Γ₈⊗(e + t₂) Jahn–Teller model: which of two sectors lies lower

An electronic quartet is coupled to five degenerate vibrations aᵢ through Hermitian 4×4 matrices with ΓᵢΓₖ + ΓₖΓᵢ = 2δᵢₖ. Their number of quanta, N = Σaᵢ†aᵢ, has no cut-off, and in units of one quantum
H = N + 0.8ΣᵢΓᵢ(aᵢ + aᵢ†).
E₁ is the lowest energy among the states that H connects to a state with no quanta, and E₂ the same for a state of two quanta that ΣΓᵢaᵢ annihilates. Enclose E₂ − E₁.

Bounds, which may include a small safety margin, are rounded outwards (lower ones down, upper ones up), and pivots are rounded down. Gaps come from the printed numbers.

First sector. With A = ΣΓᵢaᵢ, anticommutation gives AA† + A†A = 2N + 5. So repeated A† generates a chain from N = 0, along which A†A takes the values 0, 5, 2, 7, 4, …. In this chain d(n) = ⟨n|H|n⟩ and β(n) = ⟨n−1|H|n⟩², counting sites from 0.
d(2j) = 2j, β(2j) = 0.64(2j).
d(2j+1) = 2j + 1, β(2j+1) = 0.64(2j+5).
Thus d = 0, 1, 2, 3, 4, 5, 6, 7, … and β = 0, 3.2, 1.28, 4.48, 2.56, 5.76, 3.84, 7.04, ….

Second sector. The other chain is built likewise from N = 2, along which A†A takes the values 0, 9, 2, 11, 4, ….
d(2j) = 2j + 2, β(2j) = 0.64(2j).
d(2j+1) = 2j + 3, β(2j+1) = 0.64(2j+9).
Thus d = 2, 3, 4, 5, 6, 7, 8, 9, … and β = 0, 5.76, 1.28, 7.04, 2.56, 8.32, 3.84, 9.6, ….

In the first sector, ψ = (50, −43, 19, −9) has Σψ² = 4791 and Σdψ² = 1849 + 722 + 243 = 2814, and the links subtract 2(2150√3.2 + 817√1.28 + 171√4.48) ≥ 10264.6, so ⟨H⟩ ≤ (2814 − 10264.6)/4791 ≤ −1.555. For any weight q > 0, a link can lower the energy by at most qψ(n)² + (β/q)ψ(n−1)², by a completed square. So H ≥ diag R, with R(n) = d(n) − q(n) − β(n+1)/q(n+1) and q(0) = 0. In the second sector, q(2j) = 0.8(2j) and q(2j+1) = 0.32(2j+9) give
R(2j) = 2j + 2 − 0.8(2j) − 2 = 0.4j,
R(2j+1) = 2j + 3 − 0.32(2j+9) − 0.8 = 1.36j − 0.68.
Beyond site 3, R(n) ≥ R(4) = 0.8 ≥ x = −0.165, so there the pivots of H − x, eliminated inwards by p(n) = d(n) − x − β(n+1)/p(n+1), are at least q(n). From q(4) = 3.2, rounding down:
p(3): 5.165 − 2.56/3.2 → 4.365
p(2): 4.165 − 7.04/4.365 → 2.552
p(1): 3.165 − 1.28/2.552 → 2.663
p(0): 2.165 − 5.76/2.663 → 0.002
All are positive, so E₂ ≥ −0.165 > −1.555 ≥ E₁.

Conversely, for E₂, ψ = (20, −18, 7, −4) has Σψ² = 789 and Σdψ² = 800 + 972 + 196 + 80 = 2048, and the links subtract 2(360√5.76 + 126√1.28 + 28√7.04) ≥ 2161.69, so ⟨H⟩ ≤ (2048 − 2161.69)/789 ≤ −0.144. For E₁, q(2j) = 0.8(2j) and q(2j+1) = 0.5(2j+5) give
R(2j) = 2j − 0.8(2j) − 1.28 = 0.4j − 1.28,
R(2j+1) = 2j + 1 − 0.5(2j+5) − 0.8 = j − 2.3.
Beyond site 3, R(n) ≥ R(4) = −0.48 ≥ x = −1.573, and from q(4) = 3.2:
p(3): 4.573 − 2.56/3.2 → 3.773
p(2): 3.573 − 4.48/3.773 → 2.385
p(1): 2.573 − 1.28/2.385 → 2.036
p(0): 1.573 − 3.2/2.036 → 0.001
Hence 1.39 ≤ E₂ − E₁ ≤ −0.144 + 1.573 = 1.429.

With more digits, and the two gaps' sum relative to the splitting of about 1.41:
last site kept | E₁ | E₂ | both gaps/splitting | decided | time
1 | [−1.70, −1.35] | [−0.31, 0.05] | 0.50 | yes | 5 ms
2 | [−1.581, −1.499] | [−0.21, −0.08] | 0.15 | yes | 5 ms
3 | [−1.573, −1.555] | [−0.164, −0.145] | 0.026 | yes | 5 ms
4 | [−1.5671, −1.5639] | [−0.1588, −0.1539] | 0.0057 | yes | 4 ms
6 | [−1.566066, −1.566019] | [−0.156480, −0.156403] | 8.8e-5 | yes | 6 ms
So 1.40953 ≤ E₂ − E₁ ≤ 1.40967 from the last row, against 2 without the coupling. The last row's upper states have ⟨N⟩ ≈ 0.634, against ⟨N⟩ ≈ 2.63 (uncertified).

With the couplings scaled by λ:
λ | E₂ − E₁
0.25 | [1.88, 1.89]
0.5 | [1.72, 1.73]
0.75 | [1.56, 1.57]
1 | [1.40, 1.41]
1.25 | [1.26, 1.27]
1.5 | [1.12, 1.13]
2 | [0.877, 0.878]